Combining N-representability conditions on a budget: the valence electrons of NO⁺ at 1.90 Å

NO⁺, with its nuclei 1.90 Å apart along z. We keep 10 electrons in 8 localized RHF/cc-pVDZ orbitals, and freeze the other 4. Filled in the mean field: 1 = s(N), 2 = s(O), 3 = pz(N), 4 = px(O), 5 = py(O). Empty: 6 = px(N), 7 = py(N), 8 = pz(O).

H = Σ h_pq E_pq + ½ Σ (pq|rs)(E_pq E_rs − δ_qr E_ps), where E_pq = a_p†a_q + b_p†b_q, and a and b annihilate up and down electrons. Our bounds are for this finite model, defined by these rounded integrals, with h_pq = h_qp, (pq|rs) = (qp|rs) = (rs|pq) and all others zero. Repulsion integrals under 10 were replaced by their mean field. All energies are in millihartree.
h11 = −5211, h22 = −6224, h33 = −4852, h44 = −5490, h55 = −5490, h66 = −4674, h77 = −4674, h88 = −5581, h12 = −64, h13 = −332, h18 = 2, h23 = −159, h28 = 269, h38 = 255, h46 = 231, h57 = 231
(11|11) = 718, (11|22) = 284, (11|33) = 693, (11|44) = 299, (11|55) = 299, (11|66) = 675, (11|77) = 675, (11|88) = 330, (22|22) = 813, (22|33) = 308, (22|44) = 749, (22|55) = 749, (22|66) = 299, (22|77) = 299, (22|88) = 764, (33|33) = 723, (33|44) = 317, (33|55) = 317, (33|66) = 635, (33|77) = 635, (33|88) = 356, (44|44) = 745, (44|55) = 674, (44|66) = 317, (44|77) = 308, (44|88) = 689, (55|55) = 745, (55|66) = 308, (55|77) = 317, (55|88) = 689, (66|66) = 688, (66|77) = 620, (66|88) = 335, (77|77) = 688, (77|88) = 335, (88|88) = 781
(13|13) = 143, (16|16) = 134, (17|17) = 134, (18|18) = 19, (23|23) = 10, (24|24) = 150, (25|25) = 150, (26|26) = 10, (27|27) = 10, (28|28) = 151, (36|36) = 34, (37|37) = 34, (38|38) = 55, (45|45) = 36, (46|46) = 54, (48|48) = 37, (57|57) = 54, (58|58) = 37, (67|67) = 34
(11|18) = 54, (11|28) = −54, (11|38) = 102, (11|46) = 90, (11|57) = 90, (22|13) = 61, (22|18) = −33, (22|23) = 11, (22|38) = −108, (22|46) = −125, (22|57) = −125, (33|13) = −13, (33|18) = 41, (33|28) = −58, (33|38) = 101, (33|46) = 76, (33|57) = 76, (44|13) = 56, (44|18) = −25, (44|23) = 11, (44|28) = −11, (44|38) = −88, (44|46) = −119, (44|57) = −101, (55|13) = 56, (55|18) = −25, (55|23) = 11, (55|28) = −11, (55|38) = −88, (55|46) = −101, (55|57) = −119, (66|18) = 47, (66|28) = −44, (66|38) = 86, (66|46) = 87, (66|57) = 74, (77|18) = 47, (77|28) = −44, (77|38) = 86, (77|46) = 74, (77|57) = 87, (88|13) = 67, (88|18) = −26, (88|23) = 12, (88|38) = −97, (88|46) = −99, (88|57) = −99
(12|28) = −13, (13|18) = 29, (13|28) = −16, (13|38) = −11, (13|46) = −12, (13|57) = −12, (14|16) = 32, (15|17) = 32, (16|68) = 17, (17|78) = 17, (18|38) = 22, (18|46) = 19, (18|57) = 19, (23|28) = −33, (24|26) = −39, (25|27) = −39, (28|46) = −12, (28|57) = −12, (38|46) = 44, (38|57) = 44, (46|57) = 46

What is the best lower bound on the energy E of the lowest singlet that we can find, if the conditions that we add to P, Q and G may cost 8000 in all? The variational 2-RDM (two-electron reduced density matrix) lower bound, or bootstrap, is a semidefinite program. Its unknowns are the one- and two-body moments (expectation values), and it minimizes ⟨H⟩ under conditions that the true state meets. The moments that it finds, the minimizer, need not be those of any state. They can be taken real, and averaged over spin rotations and the changes of orbitals' signs that leave H unchanged. We start with the sum rules ⟨N⟩ = 10, ⟨E_pq N⟩ = 10⟨E_pq⟩ and ⟨S²⟩ = 0, and with ⟨O†O⟩ ≥ 0 for every O that removes two electrons (the P condition), adds two (Q) or moves one (G).

For orbital 1, say, α1 = a1†a1, β1 = b1†b1, α1′ = 1 − α1, n1 = E11, q1 = n1 − 1, S1 is its spin, and z1 and s1 project on zero and single occupation. A configuration lists the number of electrons in each orbital. The upper bound comes from a trial state, here the lowest singlet eigenvector, at −33344.636. Its main configurations, with their weights rounded down, are 22111111 19.3%, 22112101 15.7%, 22121011 15.7%, 22011112 14.4%, 22122001 6.3%, 22212100 4.9%. Numbers are computed in floating point unless they are called proved. Proved bounds are rounded outwards. Unproved energies and gains can be off by 1 in their last digit, as we round them so that they add up. Working uses the printed numbers, an expectation value given without working uses the unrounded moments, and a 0 may be a small number rounded.

P, Q and G give −33400.472, which leaves a gap of 55.836. We show a few of the moments, rounded, in units of 10⁻³. We mostly pick ones that differ a lot from the trial state's, or that a test below depends on.
moment | meaning | trial state | minimizer
z1 | s(N) empty | 10 | 23
S1·S4 | spin correlation of s(N) and px(O) | −1 | −9
S1·S7 | spin correlation of s(N) and py(N) | 1 | 7
S4·S7 | spin correlation of px(O) and py(N) | −155 | −227
S5·S6 | spin correlation of py(O) and px(N) | −155 | −227
E83 | an electron from pz(N) to pz(O) | −840 | −727
E65E54 | electrons from py(O) to px(N) and from px(O) to py(O) | 305 | 26
Against the trial state, the minimizer changes the terms of H that move no electrons by −11.50. Among the others, it saves most on moving an electron from pz(N) to pz(O) (−29.38), then an electron from px(O) to px(N) (−21.14), then an electron from py(O) to py(N) (−21.14).

Erdahl's T1 condition is ⟨O†O + OO†⟩ ≥ 0 for any sum O of products of three annihilators. The three-body terms cancel. T2 is like T1, but for products of a creator followed by two annihilators. The negative eigenvalues of the whole T1 matrix, over spin orbitals, add up to −1717 in those units, with most weight on products of the orbitals 467 (7%), 567 (7%), 456 (6%) and 457 (6%). Those of T2 add up to −9737, led by 6†57 (3%), 7†46 (3%), 4†57 (3%) and 5†46 (3%).

To find the numbered tests, we scan thousands of simple inequalities at the minimizer, and pick a few that it breaks, favouring short ones with a large estimated gain.

(1) The spin of py(N) can couple to s(N) only while that holds one electron, and S1·S7 is −¾ in a singlet and ¼ in a triplet. So S1·S7 ≤ ¼ s1.
⟨¼ s1 − S1·S7⟩ = ¼(3) − 7 = −6.25, which is impossible. The trial state gives 0.6.

(2) The spin of s(N) can't pair fully with px(O), py(O) and pz(O) at once. They have spin j ≤ 3/2, and its product with a spin ½ is at least −(j + 1)/2. So S1·(S4 + S5 + S8) ≥ −(5/4) s1.
⟨(5/4) s1 + S1·S4 + S1·S5 + S1·S8⟩ = (5/4)(3) + (−9) + (−9) + (−3) = −17.25, which is impossible. The trial state gives 3.9.

(3) This tests the amplitude for moving an electron from px(O) to px(N) with the T2 operators u = b5†b4a6, v = a5†a4a6 and w = b5†a6b6, writing (u,v) for ⟨u†v + vu†⟩.
(u,u) = ⟨β4β5′α6 + β4′β5α6′⟩ = ⟨β4′ − β4′β5′ − β4′α6 + β5′α6⟩ = 337 − 164 − 88 + 48 = 133
(v,v) = ⟨α4α5′α6 + α4′α5α6′⟩ = ⟨α4′ − α4′α5′ − α4′α6 + α5′α6⟩ = 337 − 164 − 296 + 199 = 76
(w,w) = ⟨β5′α6β6 + β5α6′β6′⟩ = ⟨1 − β5′ − α6 − β6 + β5′α6 + β5′β6 + α6β6⟩ = 1000 − 337 − 348 − 348 + 48 + 199 + 54 = 268
(u,v) = ⟨a4†b5†b4a5⟩ = −82
(u,w) = ⟨b6†b4 − b6†b4β5′ − b6†b4α6⟩ = 158 − 12 − (−84) = 230
(v,w) = ⟨−a5†b6†b5a4⟩ = −1
For O = 3u + 2v − 2w, (O,O) = 9(133) + 4(76) + 4(268) + 12(−82) − 12(230) − 8(−1) = −1163, which is impossible. The trial state gives 564.

(4) W = 3 S1·S4 + 2 S1·S5 vanishes unless s(N) has an unpaired electron. If only orbital 4 has one too, W ≥ −9/4, and if only 5 has, W ≥ −3/2. If both have, W is 5/4 in the quartet and −5/4 ± ½√7 in the doublets. So, rounding down, W ≥ −(21/8) s1.
⟨(21/8) s1 + 3 S1·S4 + 2 S1·S5⟩ = (21/8)(3) + 3(−9) + 2(−9) ≈ −37, which is impossible. The trial state gives 8.9.

T2′ extends T2 by letting each of its two squares add its own single annihilators, on any of the same orbitals, to O. Braces limit O to some orbitals. Three sets in braces give the orbitals for each of O's three factors. We can ask that a few orbitals have a positive reduced density matrix, with only the electron numbers and spins that the other orbitals can complete. Its higher moments are new unknowns, shared with any other condition on those orbitals.
A condition's cost is its number of Lagrange multipliers: one for an equation or inequality, and r(r + 1)/2 for each spin block with r rows, which makes 6304 for P, Q and G. Its least eigenvalue is that of its matrix at the current minimizer, in the moments' units, with a row for each distinct product of operators. Its gain is the rise in the bound when we add it and solve again. A density matrix has a row for each allowed state. Higher moments are chosen to make the least eigenvalue as large as possible, even where kept conditions share them.
These are the candidates, each tried on its own. Some come from the tests. The others are of types drawn at random, with any orbitals picked from many choices for a large estimated gain, at this minimizer or at the one with another candidate added.
condition | cost | least eigenvalue | gain
(a) (1) for every choice of orbitals | 56 | – | 2.012
(b) density matrix of {1,4,5,8} | 902 | −0.20 | 2.936
(c) density matrix of {4,5,6,7} | 902 | −3.8 | 11.230
(d) density matrices of {1,3,4,6} and {1,4,5,6} | 1804 | −1.9 | 6.757
(e) T2 on {4,5,6,7} | 2380 | −165 | 7.937
(f) T2′ on {1,3,4,6,8}†{1,3}{2,3,8} | 2603 | −17 | 2.150
(g) T1 on {1,2,4,5,6,7} | 2695 | −105 | 7.948
(h) T1 on {1,3,5,6,7,8} | 2695 | −68 | 5.356

Do the gains add? We try some pairs.
conditions | cost | sum of their gains | gain together
(a) and (d) | 1860 | 8.769 | 7.547
(a) and (e) | 2436 | 9.949 | 9.568
(a) and (g) | 2751 | 9.960 | 9.711
(b) and (d) | 2706 | 9.693 | 7.744
(b) and (h) | 3597 | 8.292 | 8.098
(c) and (d) | 2706 | 17.987 | 13.360
(c) and (h) | 3597 | 16.586 | 13.193
(d) and (e) | 4184 | 14.694 | 10.420
(d) and (h) | 4499 | 12.113 | 9.861
(e) and (g) | 5075 | 15.885 | 8.096
(f) and (h) | 5298 | 7.506 | 7.338
(g) and (h) | 5390 | 13.304 | 9.660
Of these pairs, (e) and (g) overlap most, by 7.789. No pair gains much more than its parts.

These are all the combinations that fit the budget and leave no room for another candidate.
conditions | cost | sum of their gains | gain together
(a), (b), (c), (d) and (e) | 6044 | 30.872 | 14.128
(a), (b), (c), (d) and (f) | 6267 | 25.085 | 15.551
(a), (b), (c), (d) and (g) | 6359 | 30.883 | 14.200
(a), (b), (c), (d) and (h) | 6359 | 28.291 | 15.942
(a), (b), (c), (e) and (f) | 6843 | 26.265 | 15.337
(a), (b), (c), (e) and (g) | 6935 | 32.063 | 13.600
(a), (b), (c), (e) and (h) | 6935 | 29.471 | 15.105
(a), (b), (c), (f) and (g) | 7158 | 26.276 | 15.364
(a), (b), (c), (f) and (h) | 7158 | 23.684 | 16.572
(a), (b), (c), (g) and (h) | 7250 | 29.482 | 15.124
(a), (b), (d), (e) and (f) | 7745 | 21.792 | 12.975
(a), (b), (d), (e) and (g) | 7837 | 27.590 | 11.542
(a), (b), (d), (e) and (h) | 7837 | 24.998 | 13.141
(a), (c), (d), (e) and (f) | 7745 | 30.086 | 15.074
(a), (c), (d), (e) and (g) | 7837 | 35.884 | 13.917
(a), (c), (d), (e) and (h) | 7837 | 33.292 | 15.846
(a), (d), (f) and (g) | 7158 | 18.867 | 12.299
(a), (d), (f) and (h) | 7158 | 16.275 | 11.490
(a), (d), (g) and (h) | 7250 | 22.073 | 12.878
(a), (e), (f) and (g) | 7734 | 20.047 | 11.538
(a), (e), (f) and (h) | 7734 | 17.455 | 12.930
(a), (e), (g) and (h) | 7826 | 23.253 | 11.764
(f), (g) and (h) | 7993 | 15.454 | 11.334
We keep (a), (b), (c), (f) and (h). Adding up the separate gains would have chosen (a), (c), (d), (e) and (g), and lost 2.655.

The gap is now 39.264. What is still wrong with the minimizer?
moment | meaning | trial state | minimizer
q8 | excess electrons in pz(O) | 40 | 0
S3·S4 | spin correlation of pz(N) and px(O) | −71 | −112
S7·S8 | spin correlation of py(N) and pz(O) | −71 | −114
E83 | an electron from pz(N) to pz(O) | −840 | −727
E83² | a pair from pz(N) to pz(O) | 243 | 125
Against the trial state, the minimizer changes the terms of H that move no electrons by −32.50. Among the others, it saves most on moving an electron from pz(N) to pz(O) (−11.85), then a pair from pz(N) to pz(O) (−6.49), then an electron from py(O) to py(N) (−5.11).

The negative eigenvalues of T1 add up to −210, led by 446 (10%), 466 (10%), 388 (7%) and 338 (7%). Those of T2 add up to −1541, led by 8†38 (3%), 3†38 (3%), 4†38 (3%) and 6†38 (2%).

Leaving out each addition in turn would lose 0.000, 0.518, 6.940, 1.467 and 1.235. So (1) for every choice of orbitals could now be dropped. For comparison, P, Q and G would leave 44.101 with all of T1 at a cost of 15792, or 22.076 with all of T2′ at a cost of 164856.

For the conditions that we kept, the Lagrange multipliers write H as a constant plus terms with nonnegative expectation values (a sum-of-squares certificate, too long to print). Rounding them and the trial state, checking in exact arithmetic and rounding the result outwards proves −33383.900 ≤ E ≤ −33344.635.
Evaluating the certificate in the trial state shows where the remaining gap is, rounded so as to add up: 0.239 in P, 4.042 in Q, 29.815 in G, 0.901 in the density matrix of {1,4,5,8}, 1.551 in the density matrix of {4,5,6,7}, 1.416 in T2′ on {1,3,4,6,8}†{1,3}{2,3,8} and 1.300 in T1 on {1,3,5,6,7,8}. The other condition has under 0.001.